Casimir bounds for Fe₄Mn₄ as a triakis tetrahedron

Sites 1, 3, 5, 8 are Fe³⁺ (s = 5/2); sites 2, 4, 6, 7 are Mn²⁺ (s = 5/2). H = Σ J Sᵢ·Sⱼ over 18 bonds (model values, cm⁻¹):
J = 20 on 1–2, 1–4, 1–7, 2–3, 2–8, 3–4, 3–6, 4–5, 5–6, 5–7, 6–8, 7–8
J = 3 on 2–4, 2–6, 2–7, 4–6, 4–7, 6–7
Bound E₀, the lowest of its 1,679,616 energies, by splitting H into solvable pieces.

Bounds are rounded outwards (lower ones down, upper ones up). Gaps, the slack and its shares come from the printed numbers.

If H is a sum of pieces, E₀ is at least the sum of their lowest eigenvalues. S(A) sums the spins on the sites A, so S(A)² = Σ s(s+1) + 2Σ Sᵢ·Sⱼ. Two such spins of sizes a and b, coupled to c (written a ⊗ b → c), have S(A)·S(B) = [c(c+1) − a(a+1) − b(b+1)]/2. Images are under the 24 symmetries generated by (3 8)(4 7), (2 4)(5 8) and (1 3)(6 7).

Minimizing each bond, E₀ ≥ −12×20×(5/2)×(5/2 + 1) − 6×3×(5/2)×(5/2 + 1) = −2257.5. That would need S₂·S(1,3,4,6,7,8) = −6×8.75 = −52.5, below its minimum −40.

A star is a site with some of its neighbours. A linear program shares the couplings among stars:
  1.5 S₂·S(1,3,4,8) ≥ −1.5×(5/2)×(10 + 1) = −41.25 [12 images]
  15.5 S₁·S(2,4,7) ≥ −15.5×(5/2)×(15/2 + 1) = −329.375; likewise S₃·S(2,4,6), S₅·S(4,6,7) and S₈·S(2,6,7)
Pairs in several pieces get their full J: 15.5 + 3×1.5 = 20 on 1–2; 2×1.5 = 3 on 2–4 (and pairs equivalent by symmetry). So E₀ ≥ −12×41.25 − 4×329.375 = −1812.5. No weights do better: ⟨Sᵢ·Sⱼ⟩ = −85/12 on 1–2, 1–4, 1–7, 2–3, 2–8, 3–4, 3–6, 4–5, 5–6, 5–7, 6–8, 7–8; −6.25 on 2–4, 2–6, 2–7, 4–6, 4–7, 6–7 obeys all such inequalities at this energy. But it makes S(1,2,4,7)² = 35 + 2×(−3×85/12 − 3×6.25) = −45, below its minimum 0.

Adding triangles and tetrahedra:
  17 S₁·S(2,4,7) ≥ −17×(5/2)×(15/2 + 1) = −361.25; likewise S₃·S(2,4,6), S₅·S(4,6,7) and S₈·S(2,6,7)
  0.75 S(1,2,4)² ≥ 0.75×(1/2)×(3/2) = 0.5625 [12 images]
Pairs in several pieces get their full J: 17 + 2×1.5 = 20 on 1–2; 2×1.5 = 3 on 2–4 (and pairs equivalent by symmetry). Subtract the squares' s(s+1) terms, 27×8.75 = 236.25. So E₀ ≥ −4×361.25 + 12×0.5625 − 236.25 = −1674.5. Bicliques such as S(2,4)·S(1,3,6,7) gain nothing.

S(A)², S(B)² and S(A)·S(B) commute, so mixed pieces are solvable too, bonded or not:
  20 S₁·S(2,4,7) + 0.75 S(2,4,7)² is least at 5/2 ⊗ 15/2 → 5: 20×(−21.25) + 0.75×63.75 = −377.1875 [4 images]
Pairs in several pieces get their full J: 2×1.5 = 3 on 2–4 (and pairs equivalent by symmetry). Subtract the squares' s(s+1) terms, 9×8.75 = 78.75. So E₀ ≥ −4×377.1875 − 78.75 = −1587.5.

Any state's mean energy bounds E₀ from above. A collinear state with 2, 4, 6, 7 down frustrates 2–4, 2–6, 2–7, 4–6, 4–7, 6–7 and gives −12×125 + 6×18.75 = −1387.5. In a coupled state Sᵢ acts as gᵢS(A) (projection theorem), with g = 1 at first. Joining A to B adds the energy K times the product S(A)·S(B), where K = Σ J gᵢgⱼ over the bonds between them:
  Align S(1,3,8) to 15/2: g = 1/3.
  Align S(4,6,7) to 15/2: g = 1/3, inner bonds 3×3×6.25 = 56.25.
  S(4,6,7) with S₅, 15/2 ⊗ 5/2 → 5: product (30 − 63.75 − 8.75)/2 = −21.25, K = 3×20×(1/3) = 20, energy −425; g scales by (63.75 − 21.25)/30 = 17/12 and −5/12.
  S(1,3,8) with S(4,5,6,7), 15/2 ⊗ 5 → 5/2: product (8.75 − 63.75 − 30)/2 = −42.5, K = 6×20×(1/3)×(17/36) = 170/9, energy −7225/9; g scales by (63.75 − 42.5)/8.75 = 17/7 and −10/7.
  S(1,3…8) with S₂, 5/2 ⊗ 5/2 → 0: product (0 − 8.75 − 8.75)/2 = −8.75, K = 3×20×(17/21) + 3×3×(−85/126) = 42.5, energy −371.875.
So E₀ ≤ 56.25 − 425 − 7225/9 − 371.875 < −1543.4, with S = 0.

method | certified E₀ | relative gap to −1567.5
18 bonds | ≥ −2257.5 | 44%
+ 244 stars | ≥ −1812.5 | 16%
+ 21 triangles and tetrahedra | ≥ −1674.5 | 6.8%
+ 67 bicliques | ≥ −1674.5 | 6.8%
4 pieces as above | ≥ −1587.5 | 1.3%
SDP, ⟨O†O⟩ ≥ 0 for O linear in the spins (4 moments, <0.1 s) | ≥ −1942.6 | 24%
SDP, O quadratic (36 moments, <0.1 s) | ≥ −1569.2 | 0.11%
collinear | ≤ −1387.5 | 11%
coupled | ≤ −1543.4 | 1.5%
matrix-product state (80 multiplets kept, S = 0, 1 s) | ≤ −1567.5 | 0

Uncertified ⟨Sᵢ·Sⱼ⟩, averaged over images, in the matrix-product state (coupled state in brackets): −6.99 (−6.89) on 1–2, 6.06 (6.08) on 2–4. The last split's slack, −1567.5 + 1587.5 = 20, divides among its pieces by how far their means in that state (from unrounded correlations) exceed their minima:
piece | mean | minimum | share with images
20 S₁·S(2,4,7) + 0.75 S(2,4,7)² | −372.2 | −377.1875 | 100%